A lower bound from overlapping impurity models for an 11-site piece of the triangular lattice in the Hubbard model

The sites, with one orbital each, lie on a triangular grid:

 1   2
   3   4   5   6
 7   8       9  10
      11

The 16 nearest-neighbour bonds are 1–2–3–4–5–6, 7–8, 9–10, 1–3, 2–4, 3–7, 3–8, 4–8, 5–9, 6–9, 6–10 and 8–11. The Hamiltonian is H = −t Σ hᵢⱼ + U Σ nᵢ↑nᵢ↓, where hᵢⱼ = Σσ (c†ᵢσ cⱼσ + h.c.) hops along a bond. Here t = −1 and U = 6, so energies are in units of |t|.

We bound E₀, the lowest energy of this finite lattice model with six electrons, by writing H as small impurity models plus free electrons.

Bounds are rounded outwards (lower ones down, upper ones up). Gaps and their percentages come from the printed numbers.

The one-electron levels are −2.193, −1.674, −1.474, −1.139, −1, −0.393, 0.135, 0.576, 1.234, 2.567 and 3.362, so six free electrons close a shell below a gap of 0.335. The best determinant found, which breaks spin symmetry with |n↑ − n↓| up to 0.69, gives −7.953 and a Lanczos vector of spin 2 over 27,225 determinants gives E₀ ≤ −8.427. The difference, 0.474, serves as the correlation energy.

Let P be the spin-summed density matrix of free electrons at a temperature τ. For τ = 1, the best of seven tried for single sites, the chemical potential is −1.56 and the occupations, each rounded from its full value, are 1.31, 1.06, 0.96, 0.79, 0.73, 0.47, 0.31, 0.21, 0.12, 0.03 and 0.01. In P, site i is tied to just one other orbital, its bath fᵢ ∝ Σ Pᵢⱼcⱼ over j ≠ i. Since 6n↑n↓ = 3(n − 1)² + 3(n − 1), we take from H, for each site, the two-orbital piece 3(nᵢ − 1)² − vΣσ(c†ᵢσfᵢσ + h.c.) + a(nᵢ − 1) + b(Σσ f†ᵢσfᵢσ − 1), with fᵢ normalized. What remains has no interaction, and the lowest energies of all the parts add up to a lower bound, although the fᵢ overlap. A piece's lowest energy is taken over all electron numbers. Below, fᵢ is row i of 100P, rounded and without its smallest entries, for the first of the equivalent sites; v, a and b are tuned; and the slack is the piece's mean in the symmetry-averaged trial state less its bound.

sites | fᵢ ∝ | v | a | b | energy ≥ | slack
1 | −25c₃ − 24c₂ + 12c₄ + 6c₇ + 6c₈ | 0.46 | 3.34 | 0.22 | −0.7439 | 0.054
2 | −24c₁ − 24c₄ − 19c₃ + 11c₈ + 6c₅ + 6c₇ | 0.47 | 3.17 | 0.23 | −0.6712 | 0.069
3 | −25c₁ − 25c₇ − 19c₂ − 19c₄ − 19c₈ + 6c₁₁ + 5c₅ | 0.71 | 2.99 | 0.38 | −0.9225 | 0.043
4 | −30c₅ − 24c₂ − 24c₈ − 19c₃ + 12c₁ + 12c₇ + 6c₆ + 6c₉ + 6c₁₁ | 0.8 | 3.16 | 0.43 | −1.1128 | 0.075
5 | −30c₄ − 23c₆ − 23c₉ + 14c₁₀ + 6c₂ + 5c₃ + 5c₈ | 0.69 | 2.99 | 0.36 | −0.8973 | 0.101
6, 9 | −23c₅ − 23c₁₀ − 17c₉ + 6c₄ | 0.18 | 2.99 | 0.08 | −0.2206 | 0.041
7 | −25c₃ − 24c₈ + 12c₄ + 7c₁₁ + 6c₁ + 6c₂ | 0.48 | 3.35 | 0.23 | −0.7738 | 0.040
8 | −30c₁₁ − 24c₄ − 24c₇ − 19c₃ + 11c₂ + 6c₁ + 5c₅ | 0.86 | 3.13 | 0.48 | −1.1827 | 0.058
10 | −23c₆ − 23c₉ + 14c₅ | 0.68 | 3.42 | 0.35 | −1.0660 | 0.060
11 | −30c₈ + 7c₇ + 6c₃ + 6c₄ | 0.42 | 3.55 | 0.18 | −0.8248 | 0.028

The 11 pieces add up to at least −8.6362. H's one-body matrix less theirs has eigenvalues e = −4.165, −3.873, −3.852, −3.847, −3.842, −3.826, −3.773, −3.729, −3.520, −2.098 and −1.576, and the remainder is Σ e(n − 1) over those orbitals, plus (U/2)(6 − 11) = −15. With 6 electrons Σ e(n − 1) is at least 14.321, so E₀ ≥ −15 + 14.321 − 8.6362 = −9.3152. The 11 pieces' slacks add up to 0.610, which is 69% of the 0.8882 between this and the upper bound. The pieces take so much hopping that the gap at the Fermi level shrinks from 0.335 to almost nothing in the remainder.

With P unrounded, τ sets how far the baths reach. A piece can also be a bond with its baths (orthogonalized to it and each other), any one-body terms and tuned shares of U. Each bound is found and verified in about 0.3 s for sites and 2.0 s for bonds, and gaps are shares of the correlation energy.

τ | neighbours' share of Σ Pᵢⱼ², i ≠ j | E₀ ≥ from 11 sites | gap | E₀ ≥ from 16 bonds | gap
0.1 | 68% | −9.663 | 261% | −9.190 | 161%
0.2 | 71% | −9.593 | 246% | −9.147 | 152%
0.3 | 73% | −9.510 | 228% | −9.095 | 141%
0.5 | 79% | −9.399 | 205% | −9.026 | 126%
0.7 | 84% | −9.331 | 191% | −8.989 | 119%
1 | 90% | −9.283 | 181% | −8.966 | 114%
2 | 97% | −9.327 | 190% | −8.976 | 116%

Without baths, the bounds and gaps are −10.643 (468%) for sites, −10.295 (394%) for bonds, −9.913 (314%) for triples and −9.254 (174%) for connected sets of four. At best, −8.966 ≤ E₀ ≤ −8.427. At other U, the best of those temperatures give:

U | best determinant | E₀ ≤ | τ | E₀ ≥ from sites | gap | τ | E₀ ≥ from bonds | gap
0.5 | −10.1708 | −10.2007 | 0.1 | −10.2824 | 273% | 0.1 | −10.2317 | 104%
1 | −9.677 | −9.795 | 0.1 | −10.036 | 204% | 0.1 | −9.885 | 76%
2 | −8.882 | −9.178 | 1 | −9.710 | 180% | 0.5 | −9.459 | 95%
4 | −8.279 | −8.643 | 1 | −9.414 | 212% | 1 | −9.124 | 132%
8 | −7.873 | −8.291 | 1 | −9.214 | 221% | 2 | −8.880 | 141%